When does the well (2 + r)/(1 + r)⁸ first bind in the s wave? Pointwise and averaged bounds

Take H = −∇² − g v(r) (ħ = 1, mass ½) in the continuum in three dimensions, with v(r) = (2 + r)/(1 + r)⁸. Bound states with ℓ = 0 appear at g = g₁, g₂, …. Write the radial function at zero energy as f/r, and bound g₁ by iterating from f₀ = 1 − 1/(1 + r). Compare the start 1 − 1/(1 + r)², and the case of v multiplied by 1/(1 + r)².

Bounds are rounded outwards (lower ones down, upper ones up), and Temple's parameter ρ is rounded down. Errors and gaps come from the printed numbers.

Let h = Gf be the bounded solution of −h″ = v f with h(0) = 0. G has a positive kernel and eigenvalues 1/gⱼ, so g₁ lies between the extremes of f/Gf for any positive f (Collatz–Wielandt). Put fₙ₊₁ = Gfₙ and y = 1 + r.

v f₀ = 1/y⁷ − 1/y⁹
f₁ = 13/840 − 1/(30y⁵) + 1/(56y⁷)
f₀/f₁ has an interior minimum just above 23 at r ≈ 0.097, and has its maximum 1/(13/840) = 840/13 ≈ 64.615 at r = ∞.
v f₁ = 13/(840y⁷) + 13/(840y⁸) − 1/(30y¹²) − 1/(30y¹³) + 1/(56y¹⁴) + 1/(56y¹⁵)
f₂ = 191/352800 − 13/(25200y⁵) − 13/(35280y⁶) + 1/(3300y¹⁰) + 1/(3960y¹¹) − 1/(8736y¹²) − 1/(10192y¹³)
f₁/f₂ has its minimum, from the slopes, (1/24)/(823/504504) = 21021/823 ≈ 25.542 at r = 0, and has its maximum (13/840)/(191/352800) = 5460/191 ≈ 28.586 at r = ∞. Then f₃ and f₄ are found in the same way, but not written out.

G is symmetric, so aᵢ₊ⱼ = ∫₀^∞ v fᵢ fⱼ dr depends only on i + j, and each aₖ/aₖ₊₁ is a Rayleigh quotient above g₁.
a₀ = 1/6 − 1/7 − 1/8 + 1/9 = 5/504 ≈ 0.009920635
a₁ = 13/5040 − 13/6720 − 1/330 + 43/10920 − 1/840 = 149/411840 ≈ 0.0003617910, a₀/a₁ = 28600/1043 ≈ 27.42090
a₂ ≈ 0.000013496204, a₁/a₂ = 198090732/7389551 ≈ 26.80687
a₃ ≈ 5.0543439×10⁻⁷, a₂/a₃ ≈ 26.70219
a₄ ≈ 1.8943206×10⁻⁸, a₃/a₄ ≈ 26.68157

Temple's inequality needs a number ρ ≤ g₂. Here Tr G = ∫ r v dr = 2/35 ≈ 0.057143, so g₁ ≤ a₁/a₂ ≤ 26.81 gives g₂ ≥ 1/(2/35 − 1/26.81) ≥ 50.3. With ρ = 50.3, g₁ ≥ (ρaₖ₊₁ − aₖ)/(ρaₖ₊₂ − aₖ₊₁) if the numerator is positive, and k = 0 gives about 0.00827745/0.000317068. The row for fₙ gives the extremes of fₙ₋₁/fₙ, and then Temple's lower and Rayleigh's upper bound from the unrounded moments up to a₂ₙ, each pair with its relative gap.

iterate | least ratio | greatest | gap/g₁ | Temple | Rayleigh | gap/g₁
f₁ | 23.0 | 64.7 | 156% | 26.10 | 26.81 | 2.7%
f₂ | 25.5 | 28.6 | 12% | 26.658 | 26.6816 | 0.088%
f₃ | 26.38 | 26.99 | 2.3% | 26.67535 | 26.67638 | 0.0039%
f₄ | 26.608 | 26.737 | 0.48% | 26.676096 | 26.676144 | 0.00018%

A validated node count gives 26.6761324 < g₁ < 26.6761325, and g₂ ≈ 124.2. Measured from the middle of that interval, the last step divided the least ratio's error by 4.3 and Rayleigh's by 21. Knowing g₂ ≥ 124 would raise Temple's bound at f₂ to 26.67591, and cut its error from 0.068% to 0.00083%.

Starting instead from f₀ = 1 − 1/(1 + r)²:
v f₀ = 1/y⁷ + 1/y⁸ − 1/y⁹ − 1/y¹⁰
f₁ = 8/315 − 1/(30y⁵) − 1/(42y⁶) + 1/(56y⁷) + 1/(72y⁸)
f₀/f₁ has an interior minimum just above 24.9 at r ≈ 0.16, and has its maximum 1/(8/315) = 315/8 = 39.375 at r = ∞.
v f₁ = 8/(315y⁷) + 8/(315y⁸) − 1/(30y¹²) − 2/(35y¹³) − 1/(168y¹⁴) + 2/(63y¹⁵) + 1/(72y¹⁶)
f₂ = 138899/151351200 − 4/(4725y⁵) − 4/(6615y⁶) + 1/(3300y¹⁰) + 1/(2310y¹¹) + 1/(26208y¹²) − 1/(5733y¹³) − 1/(15120y¹⁴)
f₁/f₂ has an interior minimum just above 26.17 at r ≈ 0.046, and has its maximum (8/315)/(138899/151351200) = 3843840/138899 ≈ 27.674 at r = ∞.
a₀ = 1/6 + 1/7 − 1/4 − 2/9 + 1/10 + 1/11 = 391/13860 ≈ 0.02821068
a₁ = 80995/77189112 ≈ 0.001049306, a₀/a₁ = 10887786/404975 ≈ 26.88508
a₂ ≈ 0.00003928189, a₁/a₂ ≈ 26.71221
So a₁/a₂ gives g₁ ≤ 26.713, an error of 0.14% instead of 0.50%, and f₁/f₂ lies between 26.17 and 27.68, a gap of 5.7% instead of 12%.

For v multiplied by 1/(1 + r)², from f₀ = 1 − 1/(1 + r):
v f₀ = 1/y⁹ − 1/y¹¹
f₁ = 17/2520 − 1/(56y⁷) + 1/(90y⁹)
f₀/f₁ has an interior minimum just above 39.1 at r ≈ 0.051, and has its maximum 1/(17/2520) = 2520/17 ≈ 148.24 at r = ∞.
v f₁ = 17/(2520y⁹) + 17/(2520y¹⁰) − 1/(56y¹⁶) − 1/(56y¹⁷) + 1/(90y¹⁸) + 1/(90y¹⁹)
f₂ = 67/508032 − 17/(141120y⁷) − 17/(181440y⁸) + 1/(11760y¹⁴) + 1/(13440y¹⁵) − 1/(24480y¹⁶) − 1/(27540y¹⁷)
f₁/f₂ has its minimum, from the slopes, (1/40)/(491/881280) = 22032/491 ≈ 44.872 at r = 0, and has its maximum (17/2520)/(67/508032) = 17136/335 ≈ 51.152 at r = ∞.
a₀ = 1/8 − 1/9 − 1/10 + 1/11 = 19/3960 ≈ 0.004797980
a₁ = 17/20160 − 17/25200 − 1/840 + 73/42840 − 1/1710 = 151/1550400 ≈ 0.00009739422, a₀/a₁ = 245480/4983 ≈ 49.26350
a₂ ≈ 2.0439368×10⁻⁶, a₁/a₂ ≈ 47.65031
a₃ ≈ 4.3131971×10⁻⁸, a₂/a₃ ≈ 47.38798
a₄ ≈ 9.1114963×10⁻¹⁰, a₃/a₄ ≈ 47.33797
Tr G = 2/63 ≈ 0.031746 and g₁ ≤ a₁/a₂ ≤ 47.66 allow ρ = 92.9. Temple's quotient at f₂ is about (1.963023×10⁻⁶)/(4.151383×10⁻⁸), so the moments give 47.286 ≤ g₁ ≤ 47.338, while f₁/f₂ lies between 44.8 and 51.2. These gaps are 0.11% and 14% of the node count's g₁ ≈ 47.33.